Sum-rule bounds on the frontier π polarizability of heptazine

Heptazine, C₆H₃N₇, has the SMILES C1=NC2=NC=NC3=NC=NC(=N1)N23, whose order numbers its heavy atoms. It is held planar, with these (y, z) in Å and their images under y → −y: C1 (2.27, 1.31), N2 (2.37, −0.02), C3 (1.22, −0.70), N4 (1.20, −2.04), C5 (0, −2.62), N10 (−1.17, 2.06), C11 (0, 1.41), N13 (0, 0). Hydrogens lie on the outer bisectors, with C–H = 1.09 Å. Ĥ is the Coulomb Hamiltonian of 8 of its 14 valence π electrons (80 electrons in all are frozen) in 9 orbitals: π₄² π₅² π₆² π₇² of Hartree–Fock (RHF) in 6-31G, and the lowest 5 of the 6 virtual π combinations closest to the STO-3G space. Its rounded integrals define a finite-basis problem, not the continuum one. Energies are in Eh, with totals counted from E(RHF) = −609.744 Eh. The Fock levels are π₄ −0.528 (39% on N13), π₅ −0.483, π₆ −0.483, π₇ −0.350, π₈ 0.051, π₉ 0.102, π₁₀ 0.102, π₁₁ 0.271 (18% each on C1 and C9) and π₁₂ 0.272 (24% on C5). Percentages are uncertified weights of orbitals on atoms and, below, of vectors in excitations i → a of the RHF determinant (only the largest are listed).

ψ is the lowest of 2676 ¹A₁ states (in C₂v). An excited state n, at ω above it, has strength s = |⟨n|Y|ψ⟩|², where Y sums the electrons' coordinates. Bound α_yy = 2Σs/ω, and likewise α_zz, in atomic units, from the sums m_k = Σsωᵏ, which are expectation values in ψ, and a sharp floor under ω. Bounds are rounded outwards. Widths are taken from the printed bounds; other table entries, intermediate steps and diagnostics use unrounded values.

Y takes ψ into 2616 excited ¹B₂ states, as 42% π₇ → π₉, 28% π₆ → π₈ and 15% π₄ → π₁₀. The lowest (85% π₇ → π₈) has ω ≥ Δ = 0.155. Both ψ and Δ come from an untimed diagonalization, and are then verified. The sums are m₀ = 11.5536, m₁ = 4.40667, m₂ = 1.85214 and m₃ = 0.898551. Putting every ω at Δ gives Unsöld's α_yy ≤ 2m₀/Δ = 23.107/0.155 ≈ 150. The mean is a₁ = m₁/m₀ = 0.38141, so by convexity α_yy ≥ 23.107/0.38141 ≈ 60.5. With the variance b₁² = m₂/m₀ − a₁² ≈ 0.01483, the worst case is a 2×2 matrix with elements a₁, b₁ and a* that has one level at Δ. That needs a* = 0.155 + 0.01483/(0.38141 − 0.155) ≈ 0.2205, so α_yy ≤ 23.107/(0.38141 − 0.01483/0.2205) ≈ 73.6. From m₃ the true element is a₂ ≈ 0.7395, and 23.107/(0.38141 − 0.01483/0.7395) ≈ 63.9 is a lower bound again. In general the sums through m_2k fix k Lanczos steps, and α_yy = 2m₀/(a₁ − b₁²/(a₂ − b₂²/…)). As the derivatives of 1/ω alternate in sign, this is too low when cut off after a_k (Gauss), and too high when closed by the a* that puts a pole at Δ (Radau):
k | a_k | b_k | a* | α_yy ≥ | ≤ | width/middle
1 | 0.3814 | 0.1218 | 0.2205 | 60.5 | 73.6 | 20%
2 | 0.7395 | 0.3528 | 0.3948 | 63.9 | 66.7 | 4.3%
3 | 0.9119 | 0.4471 | 0.5415 | 64.76 | 65.59 | 1.3%
4 | 1.295 | 0.5126 | 0.5039 | 64.97 | 65.21 | 0.37%
5 | 1.496 | 0.6487 | 0.5794 | 65.021 | 65.086 | 0.10%
6 | 1.580 | 0.7410 | 0.7038 | 65.033 | 65.055 | 0.034%
7 | 1.777 | 0.7778 | 0.7185 | 65.0380 | 65.0451 | 0.011%

The 7 steps take 47 ms. At k = 2, Gauss puts the rounded strengths 10.55 at 0.344 and 1.00 at 0.777, and Radau 0.97 at 0.155, 10.24 at 0.383 and 0.34 at 0.978. The uncertified spectrum's main lines are 2.34 at 0.256 (76% π₇ → π₉), 2.17 at 0.321 (71% π₆ → π₈) and 3.79 at 0.399 (41% π₄ → π₁₀). Radau's pole at Δ gives 19% of its bound, but the real level only 0.00050% of α_yy. The upper side has 60% of the unrounded slack. The oscillator strengths sum to 2m₁ = 8.81, against 8 active electrons, and Kirkwood's continuum formula 4m₀²/8 = 66.74 is no lower bound here: it exceeds the upper one.

Z takes ψ into 2675 excited ¹A₁ states, as 42% π₇ → π₁₀, 27% π₅ → π₈ and 15% π₄ → π₉. The lowest (76% π₇ → π₁₀) has ω ≥ Δ = 0.256. Here m₀ = 11.50, so α_zz ≤ 23.00/0.256 ≈ 89.9, and then:
k | a_k | b_k | a* | α_zz ≥ | ≤ | width/middle
1 | 0.3807 | 0.1218 | 0.3749 | 60.4 | 67.5 | 11%
2 | 0.7407 | 0.3528 | 0.5963 | 63.7 | 65.2 | 2.3%
3 | 0.9123 | 0.4481 | 0.8912 | 64.58 | 64.94 | 0.56%
4 | 1.296 | 0.5113 | 0.9022 | 64.798 | 64.884 | 0.13%

By each table's last row, the difference α_yy − α_zz lies in [0.1540, 0.2471], and its sign is settled at k = 4. At a frequency ν < 0.155, 2/ω becomes 1/(ω − ν) + 1/(ω + ν). At k = 7, the ν² coefficient of α_yy lies in [607.4, 610.4], and α_yy(ν) in:
ν | k = 1 | k = 2 | k = 7
0.046 | [61.4, 77.3] | [65.0, 68.7] | [66.354, 66.370]
0.093 | [64.4, 94.2] | [68.8, 77.1] | [70.856, 70.935]
0.14 | [70.0, 226.2] | [76.2, 130.3] | [80.3, 81.7]